When does a Dirac level dive? Critical couplings of the softened Coulomb field tanh(0.25r)/r

In the continuum in three dimensions (ħ = c = 1, unit mass), the radial Dirac equations are G′ + κG/r = (1 + E − V)F and F′ − κF/r = (1 − E + V)G. Here V = −ζf, with f = tanh(0.25r)/r. For κ = −1, 1 and −2, bound the ζ at which the lowest level reaches the lower continuum, E = −1. Errors are relative to that ζ.

Bounds are rounded outwards (lower ones down, upper ones up). Errors come from the printed numbers.

At E = −1, eliminating F leaves the form ∫[(G′ + κG/r)²/(ζf) + (2 − ζf)G²] dr, which is positive until the level dives. Completing the square with any y(r) gives ζ ≥ inf L, where L = (2 + y′ − 2κy/r)/((1 + y²)f). Setting the form to zero for a trial G, with averages in G², gives ζ ≤ (1 + √(1 + PK))/P, with P = ⟨f⟩ and K = ⟨(G′/G + κ/r)²/f⟩. From a simple start, and with coefficients from convex optimization, each step adds the term that does best and can be rounded and proved in interval arithmetic, with near ties going to the shorter formula. A few of the others, picked by rank, are compared with it, using unrounded and uncertified optima. The tables give L at a few radii, the lower bound's error, and the time to round and prove it. Errors are measured from the middle of a validated node count's interval.

Take κ = −1.
1. With y = 0.3, L = (2 + 0.6/r)/(1.09f) ≥ 9.12, tightest at r ≈ 1.9.
2. Adding r/√(100 + r²) removes 98% of the error. That gain would be 95% as large with r/(100 + r²) and 46% with r e^(−2r). The constant drops out. With y = 1.42r/√(100 + r²), y′ + 2y/r = 2.84(150 + r²)/(100 + r²)^(3/2) and L ≥ 9.689, tightest at r ≈ 2.0.
3. Adding r/(100 + r²) removes 97% of the error. That gain would be 85% as large with r/√(25 + r²) and under 1% with a constant. With y = 2.17r/√(100 + r²) − 7.5126r/(100 + r²), y′ + 2y/r = 4.34(150 + r²)/(100 + r²)^(3/2) − 7.5126(300 + r²)/(100 + r²)² and L ≥ 9.70248, tightest at r ≈ 0 and 2.8.
A node count gives 9.702848 < ζ < 9.702849.
step | L(0.4) | L(1.1) | L(2) | L(3) | L(5) | error | time
1 | 12.89 | 9.58 | 9.13 | 9.53 | 11.46 | 6.0% | 20 ms
2 | 9.703 | 9.696 | 9.689 | 9.705 | 9.894 | 0.14% | 80 ms
3 | 9.70251 | 9.70263 | 9.70263 | 9.70251 | 9.71176 | 0.0038% | 0.2 s
G = r e^(−0.69r) has P ≈ 0.225229 and K = ⟨0.69²/f⟩ ≈ 2.14025, so ζ ≤ 9.85 (1.5%). G = r e^(−0.15r²) has P ≈ 0.228205 and K = ⟨(0.3r)²/f⟩ ≈ 2.09853, so ζ ≤ 9.7110 (0.084%).

Take κ = 1.
1. With y = −0.3, L = (2 + 0.6/r)/(1.09f) ≥ 9.1, tightest at r ≈ 1.9.
2. Adding 1/√r removes 95% of the error. That gain would be 98% as large with r/(1 + r). With y = 1.23 − 2.206/√r, y′ − 2y/r = −2.46/r + 5.515/r^(3/2) and L ≥ 10.565, tightest at r ≈ 1.1 and 2.9.
3. Adding e^(−r) removes 56% of the error. That gain would be 76% as large with r e^(−0.5r). With y = 1.57 − 2.84/√r + 0.84e^(−r), y′ − 2y/r = −3.14/r + 7.1/r^(3/2) − 0.84(2 + r)e^(−r)/r and L ≥ 10.61, tightest at r ≈ 1.5 and 3.4.
A node count gives 10.6458 < ζ < 10.6459.
step | L(0.6) | L(1.5) | L(2.4) | L(3.5) | L(5) | error | time
1 | 11.1 | 9.2 | 9.2 | 9.9 | 11.5 | 15% | 20 ms
2 | 10.879 | 10.611 | 10.587 | 10.610 | 11.136 | 0.76% | 0.2 s
3 | 11.017 | 10.611 | 10.629 | 10.614 | 10.777 | 0.34% | 0.2 s
G = r² e^(−0.89r) has P ≈ 0.214211 and K = ⟨(3/r − 0.89)²/f⟩ ≈ 3.28799, so ζ ≤ 10.77 (1.2%). G = r³ e^(−1.3r) has P ≈ 0.216806 and K = ⟨(4/r − 1.3)²/f⟩ ≈ 3.31507, so ζ ≤ 10.660 (0.13%).

Take κ = −2.
1. With y = 0.4, L = (2 + 1.6/r)/(1.16f) ≥ 10.25, tightest at r ≈ 2.6.
2. Adding r/√(100 + r²) removes 96% of the error. That gain would be 94% as large with e^(−0.1r). The constant drops out. With y = 1.43r/√(100 + r²), y′ + 4y/r = 5.72(125 + r²)/(100 + r²)^(3/2) and L ≥ 10.803, tightest at r ≈ 2.8.
3. Adding r/(100 + r²) removes 97% of the error. That gain would be 81% as large with r/√(25 + r²). With y = 2.14r/√(100 + r²) − 7.288r/(100 + r²), y′ + 4y/r = 8.56(125 + r²)/(100 + r²)^(3/2) − 7.288(500 + 3r²)/(100 + r²)² and L ≥ 10.8224, tightest at r ≈ 0 and 3.5.
A node count gives 10.823093 < ζ < 10.823094.
step | L(0.9) | L(1.7) | L(2.6) | L(3.7) | L(5) | error | time
1 | 13.25 | 10.75 | 10.25 | 10.65 | 11.79 | 5.3% | 20 ms
2 | 10.848 | 10.825 | 10.805 | 10.822 | 10.935 | 0.19% | 60 ms
3 | 10.82267 | 10.82299 | 10.82281 | 10.82245 | 10.82744 | 0.0064% | 0.2 s
G = r² e^(−0.89r) has P ≈ 0.214211 and K = ⟨0.89²/f⟩ ≈ 3.75364, so ζ ≤ 10.94 (1.1%). G = r³ e^(−1.3r) has P ≈ 0.216806 and K = ⟨(1/r − 1.3)²/f⟩ ≈ 3.78411, so ζ ≤ 10.836 (0.12%).

The local and trial bounds alone prove that κ = −1 dives before κ = 1, and prove that κ = 1 dives before κ = −2.